A one-dimensional cluster A₃BC with contact forces

The real line holds three bosons A of mass 4, one particle B of mass 1 and one particle C of mass 2. H = Σpᵢ²/2mᵢ + Σgᵢⱼδ(xᵢ − xⱼ) over ten pairs (ħ = 1), where g(AA) = −1, g(AB) = −1, g(AC) = −3 and g(BC) = 1. Is A₃BC stable, and where is the bottom E of its spectrum?

Decimal bounds, including those on the margin of stability, are rounded outwards (lower ones down, upper ones up). Percentages come from the printed bounds.

A pair of reduced mass μ has the cusp exp(−κ|x|), with κ = −μg: κ(AA) = 1 × 2 = 2, κ(AB) = 1 × 4/5 = 4/5, κ(AC) = 3 × 4/3 = 4 and κ(BC) = −1 × 2/3 = −2/3. So A₂ is bound at −½ × 2 × 1 = −1, AB is bound at −½ × 4/5 × 1 = −2/5 and AC is bound at −½ × 4 × 3 = −6.

Hall–Post: the internal kinetic energy is the sum of the pairs' relative ones with weights (mᵢ + mⱼ)/15, and each weight divides that pair's energy. Dropping the BC repulsion leaves E ≥ −3 × 1/(8/15) − 3 × (2/5)/(1/3) − 3 × 6/(2/5) = −2169/40 = −54.2250.

Barta: E is at least the least Hψ/ψ of any positive ψ. The product ψ of the ten cusps cancels every δ, and decays in each gap at the rate a = Σκ of the pairs spanning it. With vᵢ = −∂ᵢ ln ψ/mᵢ, the ten orderings up to reflection have
ordering | a | v | Hψ/ψ = −Σ½mv² | probability, rounded to sum to 1
AAABC | 44/5, 68/5, 72/5, 34/3 | −11/5, −6/5, −1/5, 46/15, 17/3 | −3709/75 | 0.0208
AAACB | 44/5, 68/5, 72/5, 26/15 | −11/5, −6/5, −1/5, 19/3, 26/15 | −4069/75 | 0.1362
AABAC | 44/5, 68/5, 182/15, 34/3 | −11/5, −6/5, 22/15, 1/5, 17/3 | −3437/75 | 0.0247
AABCA | 44/5, 68/5, 182/15, 44/5 | −11/5, −6/5, 22/15, 5/3, 11/5 | −1957/75 | 0.0319
AACAB | 44/5, 68/5, 134/15, 26/15 | −11/5, −6/5, 7/3, 9/5, 26/15 | −1949/75 | 0.2196
AACBA | 44/5, 68/5, 134/15, 44/5 | −11/5, −6/5, 7/3, 2/15, 11/5 | −2077/75 | 0.0433
ABAAC | 44/5, 134/15, 182/15, 34/3 | −11/5, −2/15, −4/5, 1/5, 17/3 | −1079/25 | 0.0377
ABACA | 44/5, 134/15, 182/15, 44/5 | −11/5, −2/15, −4/5, 5/3, 11/5 | −1757/75 | 0.0485
ACAAB | 44/5, 182/15, 134/15, 26/15 | −11/5, −5/3, 4/5, 9/5, 26/15 | −543/25 | 0.2462
BAAAC | 26/15, 134/15, 182/15, 34/3 | −26/15, −9/5, −4/5, 1/5, 17/3 | −3109/75 | 0.1911
The least value, in AAACB, proves E ≥ −4069/75 ≥ −54.2534. The probabilities go as 1/Πa, and averaging with their unrounded values gives E ≤ −33.3232.

The v need not be a gradient. Squaring ∂ᵢ + mᵢvᵢ proves E ≥ −max Σ½mv² whenever the separation speeds of two neighbours, before and after their exchange, add up to at least −2g: 2 for AA, 2 for AB, 6 for AC and −2 for BC. The optimum rounds to this, with v reversed and negated in mirror images.
ordering | v | Σ½mv²
AAABC | −2, −1, 0, 2.87, 4.56 | 34.91205
AAACB | −1.94, −0.94, 0.06, 4.98, 1.29 | 34.93405
AABAC | −2.06, −1.06, 1.28, 0.41, 4.8 | 34.9298
AABCA | −2.41, −1.41, 1.04, 1.31, 2.92 | 34.9021
AACAB | −2.46, −1.46, 1.57, 2.65, 1.98 | 34.8365
AACBA | −2.4, −1.4, 2.27, 0, 2.67 | 34.8507
ABAAC | −2.21, −0.25, −0.59, 0.41, 4.9 | 34.84185
ABACA | −2.63, −0.45, −0.9, 1.43, 2.94 | 34.88715
ACAAB | −2.95, −1.79, 1.18, 2.18, 2 | 34.8987
BAAAC | −1.75, −1.71, −0.71, 0.29, 5.13 | 34.87275
In BAAAC, for instance, BA has 0.04 + 1.96 = 2 with ABAAC, AA has 2 × 1 = 2 and AC has 4.84 + 1.16 = 6 with BAACA. Hence E ≥ −34.93405.

For an upper bound, let the rate in a gap depend freely on the two groups that it separates: a = 9.7 for A–A₂BC, 1.8 for B–A₃C, 10.4 for C–A₃B, 13.9 for A₂–ABC, 10.1 for AB–A₂C, 13 for AC–A₂B and 12.6 for BC–A₃.
ordering | probability | v | Σ½mv² | contacts Σga
AAABC | 0.0286 | −2.425, −1.05, 0.325, 2.2, 5.2 | 43.64 | −9.7 − 13.9 − 12.6 + 10.4 = −25.8
AAACB | 0.1651 | −2.425, −1.05, 0.325, 5.4, 1.8 | 44.96 | −9.7 − 13.9 − 37.8 + 1.8 = −59.6
AABAC | 0.0277 | −2.425, −1.05, 0.9, 0.65, 5.2 | 42.26 | −9.7 − 13.9 − 13 − 31.2 = −67.8
AABCA | 0.0297 | −2.425, −1.05, 0.9, 1.65, 2.425 | 28.86 | −9.7 − 13.9 + 13 − 29.1 = −39.7
AACAB | 0.2060 | −2.425, −1.05, 1.9, 2.075, 1.8 | 27.81 | −9.7 − 41.7 − 30.3 − 1.8 = −83.5
AACBA | 0.0382 | −2.425, −1.05, 1.9, 0.4, 2.425 | 29.42 | −9.7 − 41.7 + 10.1 − 9.7 = −51
ABAAC | 0.0381 | −2.425, −0.4, −0.725, 0.65, 5.2 | 40.78 | −9.7 − 10.1 − 13 − 31.2 = −64
ABACA | 0.0409 | −2.425, −0.4, −0.725, 1.65, 2.425 | 27.38 | −9.7 − 10.1 − 39 − 29.1 = −87.9
ACAAB | 0.2203 | −2.425, −1.65, 0.725, 2.075, 1.8 | 25.77 | −29.1 − 39 − 10.1 − 1.8 = −80
BAAAC | 0.2054 | −1.8, −2.075, −0.725, 0.65, 5.2 | 39.17 | −1.8 − 10.1 − 13 − 31.2 = −56.1
The unrounded entries give E ≤ −34.0177, and sums of 3, 8 and 24 such functions, with identical particles told apart and then symmetrized, give −34.1188, −34.2468 and −34.2979 (3.9 s).

Against E ≤ −34.2979, relative gaps are 58% for Hall–Post, 58% for Barta and 1.7% for the unrounded v, whose bound is −34.8858 (30 ms). Dropping the BC repulsion lowers that to −36.430. Uncertified, the optimum's multipliers (and the trial state) give probability 0.189 (0.211) to ACAAB, 0.186 (0.203) to AACAB and 0.218 (0.203) to BAAAC, the trial state's three likeliest orderings, while ⟨δ⟩ is 4.71 (4.90) for AA, 1.51 (1.54) for AB, 5.82 (5.62) for AC and 1.27 (1.33) for BC.

The same bound on the fragments gives thresholds of at least −33.2188 for B + A₃C, at least −17.3613 for A + A₂BC, at least −17.2324 for AB + A₂C, at least −8.3385 for AC + A₂B, at least −7.0185 for A₂ + ABC, at least −6.8133 for C + A₃B and −4 for BC + A₃. So A₃BC is stable, by at least 1.0791, or about 3.1% of |E|.